A Schur complement for hard-core bosons on an open chain of five sites

The bonds ⟨ij⟩ are 1–2, 2–3, 3–4, 4–5. N bosons, at most one to a site, have H = Σ [V nᵢnⱼ − t(bᵢ†bⱼ + bⱼ†bᵢ)]. Enclose the lowest eigenvalue E₀ for
  (a) N = 3; t = 1; V = 8
  (b) N = 3; t = 1; V = 3
  (c) N = 3; t = 2; V = 3 on 1–2, 4–5 and 4 elsewhere

Bounds, including intermediate ones, are rounded outwards (lower ones down, upper ones up). Percentages come from the rounded numbers as printed.

(a) No off-diagonal element is positive, so by Perron–Frobenius some ground state is nonnegative and has every symmetry. Up to the site permutation (1 5)(2 4), the amplitudes (with their weights) are ψ₁ on 11100 (2), ψ₂ on 11010 (2), ψ₃ on 11001 (2), ψ₄ on 10110 (2), ψ₅ on 10101 (1), ψ₆ on 01110 (1). The weight w counts the configurations that share an amplitude. H is symmetric for the squared norm Σ wψ², and ⟨H⟩ = Σ wψ(Hψ)/Σ wψ². On the amplitudes, H acts as
  (Hψ)₁ = 16ψ₁ − ψ₂
  (Hψ)₂ = −ψ₁ + 8ψ₂ − ψ₃ − ψ₄
  (Hψ)₃ = −ψ₂ + 8ψ₃ − ψ₅
  (Hψ)₄ = −ψ₂ + 8ψ₄ − ψ₅ − ψ₆
  (Hψ)₅ = −2ψ₃ − 2ψ₄
  (Hψ)₆ = −2ψ₄ + 16ψ₆

Single out ψ₅, which has the lowest diagonal entry. Call its index a, and write Hₐₖ for the coefficient of ψₖ in (Hψ)ₐ. The block Q of the other amplitudes has no positive off-diagonal element. So for any positive vector u, it exceeds the diagonal matrix of the ratios dₖ = (Qu)ₖ/uₖ by a sum of squares. Eliminating those amplitudes then proves H ≥ E, if E is below every dₖ and Σₖ HₐₖHₖₐ/(dₖ − E) ≤ Hₐₐ − E. With u = (1, …, 1) the ratios are 15, 5, 7, 6, 14, and E = −0.57 passes:
  2/(7 + 0.57) + 2/(6 + 0.57) ≤ 0.5687 ≤ 0.57.

With u = (1, 2, 5, 5, 1) the ratios are 14, 5/2, 38/5, 37/5, 6, and E = −0.51 passes:
  2/(38/5 + 0.51) + 2/(37/5 + 0.51) ≤ 0.4995 ≤ 0.51.

For an upper bound, ψ = (0, 1, 3, 3, 25, 0) has Hψ = (−1, 2, −2, −2, −12, −6) and ⟨H⟩ = (4 − 12 − 12 − 300)/(2 + 18 + 18 + 625) = −320/663 ≤ −0.4826. Second-order perturbation theory, Hₐₐ − Σₖ HₐₖHₖₐ/(Hₖₖ − Hₐₐ), gives −1/4 − 1/4 = −0.5, within the bounds.

Hence −0.51 ≤ E₀ ≤ −0.4826, a gap of 5.7% of the trial energy's depth below the best unsymmetrized configuration (at 0). Numerically (uncertified) E₀ ≈ −0.4884, so the lower bound has 79% of the slack.

(b) Now
  (Hψ)₁ = 6ψ₁ − ψ₂
  (Hψ)₂ = −ψ₁ + 3ψ₂ − ψ₃ − ψ₄
  (Hψ)₃ = −ψ₂ + 3ψ₃ − ψ₅
  (Hψ)₄ = −ψ₂ + 3ψ₄ − ψ₅ − ψ₆
  (Hψ)₅ = −2ψ₃ − 2ψ₄
  (Hψ)₆ = −2ψ₄ + 6ψ₆

Single out ψ₅. With u = (1, …, 1) the ratios are 5, 0, 2, 1, 4, and E = −1.42 passes:
  2/(2 + 1.42) + 2/(1 + 1.42) ≤ 1.4113 ≤ 1.42.

With u = (1, 2, 3, 3, 1) the ratios are 4, −1/2, 7/3, 2, 0, and E = −1.2 passes:
  2/(7/3 + 1.2) + 2/(2 + 1.2) ≤ 1.1911 ≤ 1.2.

For an upper bound, ψ = (1, 4, 7, 8, 26, 2) has Hψ = (2, −4, −9, −8, −30, −4) and ⟨H⟩ = (4 − 32 − 126 − 128 − 780 − 8)/(2 + 32 + 98 + 128 + 676 + 4) = −107/94 ≤ −1.1382. Second-order perturbation theory gives −2/3 − 2/3 ≈ −1.333, provably too low.

Hence −1.2 ≤ E₀ ≤ −1.1382, a gap of 5.4% of the trial energy's depth below the best unsymmetrized configuration (at 0). Numerically E₀ ≈ −1.1433, so the lower bound has 92% of the slack.

(c) Now
  (Hψ)₁ = 7ψ₁ − 2ψ₂
  (Hψ)₂ = −2ψ₁ + 3ψ₂ − 2ψ₃ − 2ψ₄
  (Hψ)₃ = −2ψ₂ + 3ψ₃ − 2ψ₅
  (Hψ)₄ = −2ψ₂ + 4ψ₄ − 2ψ₅ − 2ψ₆
  (Hψ)₅ = −4ψ₃ − 4ψ₄
  (Hψ)₆ = −4ψ₄ + 8ψ₆

Single out ψ₅. With u = (1, …, 1) the ratios are 5, −3, 1, 0, 4, and E = −3.82 passes:
  8/(1 + 3.82) + 8/(0 + 3.82) ≤ 3.7540 ≤ 3.82.

With u = (1, 4, 5, 5, 2) the ratios are −1, −5/2, 7/5, 8/5, −2, and E = −3.33 passes:
  8/(7/5 + 3.33) + 8/(8/5 + 3.33) ≤ 3.3141 ≤ 3.33.

For an upper bound, ψ = (1, 4, 6, 6, 15, 2) has Hψ = (−1, −14, −20, −18, −48, −8) and ⟨H⟩ = (−2 − 112 − 240 − 216 − 720 − 16)/(2 + 32 + 72 + 72 + 225 + 4) = −1306/407 ≤ −3.2088. Second-order perturbation theory gives −8/3 − 2 ≈ −4.667, provably too low.

Hence −3.33 ≤ E₀ ≤ −3.2088, a gap of 3.8% of the trial energy's depth below the best unsymmetrized configuration (at 0). Numerically E₀ ≈ −3.2133, so the lower bound has 96% of the slack.